Heisenberg chain of three spins with a mode that reaches one spin

With Pauli matrices X, Y, Z, and no cut-off on the quanta, whose energy is the unit,
H = h + a†a + gV(a + a†), g = 2,
h = 0.5(X₁X₂ + Y₁Y₂ + Z₁Z₂ + X₂X₃ + Y₂Y₃ + Z₂Z₃),
V = Z₁.
Enclose the lowest energy E.

Bounds, which may include a small safety margin, are rounded outwards (lower ones down, upper ones up). Gaps come from the printed numbers.

h has the lowest level −2.000. With |A|² = A†A, dropping |a + gV|² leaves h − 4V² ≥ −6.000, where
V² = 1.
The bound ignores the commutators
C = [h, V] = i(X₁Y₂ − Y₁X₂),
D = [V, C] = −2(X₁X₂ + Y₁Y₂),
C†C = 2 − 2Z₁Z₂.

Eigenstates have ⟨[H, Va]⟩ = ⟨(C − V)a − gV²⟩ = 0. Adding cg times this and its adjoint turns the square into |a + g(1 − c)V − gcC|², and leaves h − g²[(1 + c²)V² − c(1 − c)D + c²C†C]. Its lowest level, a lower bound on E for any c, is at least −5.819 at c = 0.02, −5.754 at 0.03, −5.684 at 0.05, −5.865 at 0.1 and −6.426 at 0.15 (near the best of eleven values tried, 9 ms in all). For c = 0.05 the operator is
h − 4.01V² + 0.19D − 0.01C†C = −4.03 + 0.12(X₁X₂ + Y₁Y₂) + 0.52Z₁Z₂ + 0.5(X₂X₃ + Y₂Y₃ + Z₂Z₃).

The adiabatic bound works with the coordinate q = (a + a†)/2 instead. The zero-point energy of an oscillator of frequency κ gives a†a ≥ (1 − κ²)q² − (1 − κ)/2, and what is left can be minimized at each q. The lowest level of h + 4qV is concave in q, so it lies above its chords, and its slope is at most 4 in size. At q = 0, ±0.4, …, ±2.4 it is at least −2.001, −3.368, −4.909, −6.483, −8.069, −9.66, −11.253. With κ = 0.05 the worst piece is −1.705 − 3.9775q + 0.9975q² − 0.475, at q ≈ 1.994, so E ≥ −6.146. A finer and wider grid gives −6.145 at κ = 0.05, and a coherent state at q = 2 gives E ≤ −5.659.

Ritz gives −3.324 with 1 quantum, −4.151 with 2, −5.050 with 4, −5.602 with 8 and −5.661783 with 16. From below, E ≥ x if every 8×8 pivot Fₙ = h + n − x − (n + 1)g²VFₙ₊₁⁻¹V is positive, where a completed square shows Fₙ ≥ n/2 for large n. With that and Ritz at 37 quanta, E is in [−5.6617938, −5.6617937] (40 ms). Relative to the shift from h's level (≈ 3.66) the gaps are 9.2% (square), 0.61% (commutator) and 13% (adiabatic).

uncertified means | h | D | C†C
lowest level at c = 0 | −2.00 | 2.67 | 3.33
at c = 0.05 | −1.81 | 0.85 | 2.96
Ritz state, with ⟨a†a⟩ ≈ 4.0 | −1.70 | 0.35 | 2.94

As g varies, with the lower bounds on the left:
g | square | commutator (c) | adiabatic (κ) | E | coherent state
0.5 | −2.250 | −2.192 (0.2) | −2.436 (0.6) | [−2.165, −2.164] | −2.137
1 | −3.000 | −2.813 (0.15) | −3.185 (0.25) | [−2.770, −2.769] | −2.748
1.5 | −4.250 | −3.973 (0.1) | −4.410 (0.1) | [−3.944, −3.943] | −3.936
2 | −6.000 | −5.684 (0.05) | −6.145 (0.05) | [−5.662, −5.661] | −5.659
3 | −11.000 | −10.651 (0.03) | −11.135 (0.05) | [−10.638, −10.637] | −10.637
4 | −18.000 | −17.672 (0.02) | −18.130 (0) | [−17.630, −17.629] | −17.629